Casimir bounds for Fe₇ as a sulfide-bridged trigonal prism with one end capped

Sites 1, 2, 3, 4 are Fe²⁺ (s = 2); sites 5, 6, 7 are Fe³⁺ (s = 5/2). H = Σ J Sᵢ·Sⱼ over 12 bonds (model values, cm⁻¹):
J = 200 on 5–6, 5–7, 6–7
J = 150 on 2–5, 3–6, 4–7
J = 50 on 1–2, 1–3, 1–4, 2–3, 2–4, 3–4
Bound E₀, the lowest of its 135,000 energies, by splitting H into solvable pieces.

Bounds, including those in the coupled state's steps, are rounded outwards (lower ones down, upper ones up). Gaps, the slack and its shares come from the printed numbers.

If H is a sum of pieces, E₀ is at least the sum of their lowest eigenvalues. S(A) sums the spins on the sites A, so S(A)² = Σ s(s+1) + 2Σ Sᵢ·Sⱼ. Two such spins of sizes a and b, coupled to c (written a ⊗ b → c), have S(A)·S(B) = [c(c+1) − a(a+1) − b(b+1)]/2. Images are under the 6 symmetries generated by (3 4)(6 7) and (2 3)(5 6).

Minimizing each bond, E₀ ≥ −6×50×2×(2 + 1) − 3×150×2×(5/2 + 1) − 3×200×(5/2)×(5/2 + 1) = −10200. That would need S₂·S(1,3,4,5) = −3×6 − 7 = −25, below its minimum −19.

A star is a site with some of its neighbours. A linear program shares the couplings among stars:
  25 S₂·S(1,3,5) ≥ −25×2×(13/2 + 1) = −375; likewise S₂·S(1,4,5), S₃·S(1,2,6), S₃·S(1,4,6), S₄·S(1,2,7) and S₄·S(1,3,7)
  100 S₅·S(2,6,7) ≥ −100×(5/2)×(7 + 1) = −2000; likewise S₆·S(3,5,7) and S₇·S(4,5,6)
Pairs in several pieces get their full J: 2×25 = 50 on 1–2, 2–3; 100 + 2×25 = 150 on 2–5; 2×100 = 200 on 5–6 (and pairs equivalent by symmetry). So E₀ ≥ −6×375 − 3×2000 = −8250. No weights do better: ⟨Sᵢ·Sⱼ⟩ = −4 on 1–2, 1–3, 1–4, 2–3, 2–4, 3–4; −7 on 2–5, 3–6, 4–7; −6.5 on 5–6, 5–7, 6–7 obeys all such inequalities at this energy. But it makes S(1,2,3,4)² = 24 + 2×(−6×4) = −24, below its minimum 0.

Adding triangles and tetrahedra:
  25 S(1,2,3,4)² ≥ 0
  100 S(5,6,7)² ≥ 100×(1/2)×(3/2) = 75
  150 S₂·S₅ ≥ −150×2×(5/2 + 1) = −1050; likewise S₃·S₆ and S₄·S₇
Subtract the squares' s(s+1) terms, 100×6 + 300×8.75 = 3225. So E₀ ≥ 75 − 3×1050 − 3225 = −6300. Bicliques such as S(1,2)·S(3,4) gain nothing.

S(A)², S(B)² and S(A)·S(B) commute, so mixed pieces are solvable too, bonded or not:
  22 S₂·S(1,3,4,5) + 4 S(1,3,4,5)² is least at 2 ⊗ 11/2 → 7/2: 22×(−13) + 4×35.75 = −143 [3 images]
  −14.5 S₂·S(3,4,6,7) + 14.5 S(3,4,6,7)² is least at 2 ⊗ 1 → 3: −14.5×2 + 14.5×2 = 0 [3 images]
  −4.5 S(2,3)·S(4,7) + 0.5 S(2,3)² + 6 S(4,7)² is least at 2 ⊗ 1/2 → 5/2: −4.5×1 + 0.5×6 + 6×0.75 = 3 [3 images]
  −8 S₅·S(1,3,4) + 3 S(1,3,4)² is least at 5/2 ⊗ 3 → 11/2: −8×7.5 + 3×12 = −24 [3 images]
  58 S₅·S(2,6,7) + 14.5 S(2,6,7)² is least at 5/2 ⊗ 5 → 5/2: 58×(−15) + 14.5×30 = −435 [3 images]
  −39 S₂·S(6,7) + 13 S(6,7)² is least at 2 ⊗ 3 → 5: −39×6 + 13×12 = −78 [3 images]
Pairs in several pieces get their full J: 22 + 2×8 + 2×6 = 50 on 1–2; 8 − 8 = 0 on 1–5; 29 + 2×22 + 8 + 6 + 1 − 2×4.5 − 2×14.5 = 50 on 2–3; 58 + 2×29 + 22 + 12 = 150 on 2–5; 2×29 + 8 − 4.5 − 8 − 14.5 − 39 = 0 on 2–6; 2×58 + 2×29 + 26 = 200 on 5–6 (and pairs equivalent by symmetry). Subtract the squares' s(s+1) terms, 214.5×6 + 282×8.75 = 3754.5. So E₀ ≥ −3×143 + 3×3 − 3×24 − 3×435 − 3×78 − 3754.5 = −5785.5.

Any state's mean energy bounds E₀ from above. A collinear state with 3, 4, 5 down frustrates 1–2, 3–4, 6–7 and gives −2×1250 − 3×750 − 4×200 + 2×200 + 1250 = −3900. In a coupled state Sᵢ acts as gᵢS(A) (projection theorem), with g = 1 at first. Joining A to B adds the energy K times the product S(A)·S(B), where K = Σ J gᵢgⱼ over the bonds between them:
  Align S(4,6) to 9/2: g = 4/9 for s = 2 and 5/9 for s = 5/2.
  S₃ with S(4,6), 2 ⊗ 9/2 → 5/2: product (8.75 − 6 − 24.75)/2 = −11, K = 50×(4/9) + 150×(5/9) = 950/9, energy −10450/9; g scales by (6 − 11)/8.75 = −4/7 and 11/7.
  S(3,4,6) with S₇, 5/2 ⊗ 5/2 → 2: product (6 − 8.75 − 8.75)/2 = −5.75, K = 150×(44/63) + 200×(55/63) = 17600/63, energy < −1606.34; g scales by 1/2 and 1/2.
  S₂ with S(3,4,6,7), 2 ⊗ 2 → 4: product (20 − 6 − 6)/2 = 4, K = 50×(−2/7) + 50×(22/63) = 200/63, energy 800/63; g scales by 1/2 and 1/2.
  S(2,3,4,6,7) with S₅, 4 ⊗ 5/2 → 3/2: product (3.75 − 20 − 8.75)/2 = −12.5, K = 150×(1/2) + 200×(55/252) + 200×(1/4) = 10625/63, energy < −2108.13; g scales by (20 − 12.5)/3.75 = 2 and −1.
  S₁ with S(2…7), 2 ⊗ 3/2 → 1/2: product (0.75 − 6 − 3.75)/2 = −4.5, K = 50 + 50×(−2/7) + 50×(22/63) = 3350/63, energy −1675/7.
So E₀ ≤ −10450/9 − 1606.34 + 800/63 − 2108.13 − 1675/7 < −5102.1, with S = 1/2.

method | certified E₀ | relative gap to −5466.3
12 bonds | ≥ −10200.0 | 87%
+ 49 stars | ≥ −8250.0 | 51%
+ 6 triangles and tetrahedra | ≥ −6300.0 | 15%
+ 6 bicliques | ≥ −6300.0 | 15%
18 pieces as above | ≥ −5785.5 | 5.8%
best mixed pieces found (<0.1 s) | ≥ −5781.7 | 5.8%
SDP, ⟨O†O⟩ ≥ 0 for O linear in the spins (6 moments, <0.1 s) | ≥ −6410.3 | 17%
SDP, O quadratic (56 moments, <0.1 s) | ≥ −5590.0 | 2.3%
collinear | ≤ −3900.0 | 29%
coupled | ≤ −5102.1 | 6.7%
matrix-product state (70 multiplets kept, S = 3/2, 2 s) | ≤ −5466.3 | 0

Uncertified ⟨Sᵢ·Sⱼ⟩, averaged over images, in the matrix-product state (coupled state in brackets): −0.74 (−1.60) on 1–2, −2.20 (−1.54) on 2–3, −6.19 (−5.46) on 2–5, −3.73 (−3.62) on 5–6. The last split's slack, −5466.3 + 5785.5 = 319.2, divides among its pieces by how far their means in that state (from unrounded correlations) exceed their minima:
piece | mean | minimum | share with images
−14.5 S₂·S(3,4,6,7) + 14.5 S(3,4,6,7)² | 31.4 | 0 | 30%
−39 S₂·S(6,7) + 13 S(6,7)² | −60 | −78 | 17%
58 S₅·S(2,6,7) + 14.5 S(2,6,7)² | −418 | −435 | 16%
−8 S₅·S(1,3,4) + 3 S(1,3,4)² | −9 | −24 | 14%
−4.5 S(2,3)·S(4,7) + 0.5 S(2,3)² + 6 S(4,7)² | 16 | 3 | 12%
22 S₂·S(1,3,4,5) + 4 S(1,3,4,5)² | −131 | −143 | 11%